A sum of squares for two coupled anharmonic coordinates

(a) A particle in two dimensions has H = −∇² + V with V = x⁴/2 − 2xy + 2y² (ħ²/2m = 1). E₀ is its lowest energy. Enclose E₀ between a sum of squares and a Gaussian.
(b) As in (a), with V = x⁴/2 − 2xy + 4y².
(c) As in (a), with V = x⁴/2 − 2xy + 9y².

Bounds are rounded outwards (lower ones down, upper ones up). Gaps and percentages come from the rounded numbers as printed.

(a) For any real vector field W, H = ΣAᵢ†Aᵢ + U with Aᵢ = ∂ᵢ + Wᵢ and U = V + div W − |W|². So E₀ ≥ min U.

W = (x/2, y/2) has div W = 1 and |W|² = x²/4 + y²/4, so
  U = x⁴/2 − x²/4 − 2xy + 7y²/4 + 1
    = (1/2)(x² − 11/12)² + (2/3)(x − 3y/2)² + y²/4 + 167/288
and E₀ ≥ 167/288 > 0.57.

W = (x/2, y) has div W = 3/2 and |W|² = x²/4 + y², so
  U = x⁴/2 − x²/4 − 2xy + y² + 3/2
    = (1/2)(x² − 5/4)² + (x − y)² + 23/32
and E₀ ≥ 23/32 > 0.71.

W = (19x/25 − 12y/25, 33y/25 − 12x/25) has div W = 52/25 and |W|² = 101x²/125 − 1248xy/625 + 1233y²/625, so
  U = x⁴/2 − 101x²/125 − 2xy/625 + 17y²/625 + 52/25
    = (1/2)(x² − 106/125)² + (1/25)(x − y/25)² + 424y²/15625 + 26882/15625
and E₀ ≥ 26882/15625 > 1.72.

Upper bound. Let ψ² be Gaussian with covariance C = [[α, κ], [κ, β]] and mean 0, so that its kinetic energy is tr C⁻¹/4. Here ⟨V⟩ = 3α²/2 − 2κ + 2β. With α = 1/2, β = 1/2 and κ = 1/6, E₀ ≤ (9/16 + 9/16) + (3/8 − 1/3 + 1) = 13/6 < 2.17.

So 1.72 ≤ E₀ ≤ 2.17, a gap of 20% of the zero-point energy (2.24). Numerically (uncertified) E₀ ≈ 2.112. On the same scale the lower bounds 0.57, 0.71 and 1.72 miss it by 69%, 63% and 18%, and the upper by 2.6%.

(b) W = (x, y) has div W = 2 and |W|² = x² + y², so
  U = x⁴/2 − x² − 2xy + 3y² + 2
    = (1/2)(x² − 4/3)² + (1/3)(x − 3y)² + 10/9
and E₀ ≥ 10/9 > 1.11.

W = (x/2, 3y/2) has div W = 2 and |W|² = x²/4 + 9y²/4, so
  U = x⁴/2 − x²/4 − 2xy + 7y²/4 + 2
    = (1/2)(x² − 11/12)² + (2/3)(x − 3y/2)² + y²/4 + 455/288
and E₀ ≥ 455/288 > 1.57.

W = (4x/5 − 7y/20, 39y/20 − 7x/20) has div W = 11/4 and |W|² = 61x²/80 − 77xy/40 + 157y²/40, so
  U = x⁴/2 − 61x²/80 − 3xy/40 + 3y²/40 + 11/4
    = (1/2)(x² − 13/16)² + (1/20)(x − 3y/4)² + 3y²/64 + 1239/512
and E₀ ≥ 1239/512 > 2.41.

Upper bound. Here ⟨V⟩ = 3α²/2 − 2κ + 4β. With α = 1/2, β = 1/4 and κ = 1/16, E₀ ≤ (16/31 + 32/31) + (3/8 − 1/8 + 1) = 347/124 < 2.80.

So 2.41 ≤ E₀ ≤ 2.80, a gap of 14% of the zero-point energy (2.80). Numerically (uncertified) E₀ ≈ 2.764. On the same scale the lower bounds 1.11, 1.57 and 2.41 miss it by 59%, 43% and 13%, and the upper by 1.3%.

(c) W = (x, y) has div W = 2 and |W|² = x² + y², so
  U = x⁴/2 − x² − 2xy + 8y² + 2
    = (1/2)(x² − 9/8)² + (1/8)(x − 8y)² + 175/128
and E₀ ≥ 175/128 > 1.367.

W = (x/2, 5y/2) has div W = 3 and |W|² = x²/4 + 25y²/4, so
  U = x⁴/2 − x²/4 − 2xy + 11y²/4 + 3
    = (1/2)(x² − 13/20)² + (2/5)(x − 5y/2)² + y²/4 + 2231/800
and E₀ ≥ 2231/800 > 2.788.

W = (11x/15 − 4y/15, 89y/30 − 4x/15) has div W = 37/10 and |W|² = 137x²/225 − 148xy/75 + 1597y²/180, so
  U = x⁴/2 − 137x²/225 − 2xy/75 + 23y²/180 + 37/10
    = (1/2)(x² − 146/225)² + (1/25)(x − y/3)² + 37y²/300 + 353309/101250
and E₀ ≥ 353309/101250 > 3.489.

Upper bound. Here ⟨V⟩ = 3α²/2 − 2κ + 9β. With α = 1/2, β = 1/6 and κ = 1/30, E₀ ≤ (75/148 + 225/148) + (3/8 − 1/15 + 3/2) = 17029/4440 < 3.836.

So 3.489 ≤ E₀ ≤ 3.836, a gap of 9.1% of the zero-point energy (3.81). Numerically (uncertified) E₀ ≈ 3.8037. On the same scale the lower bounds 1.367, 2.788 and 3.489 miss it by 64%, 27% and 8.3%, and the upper by 0.85%.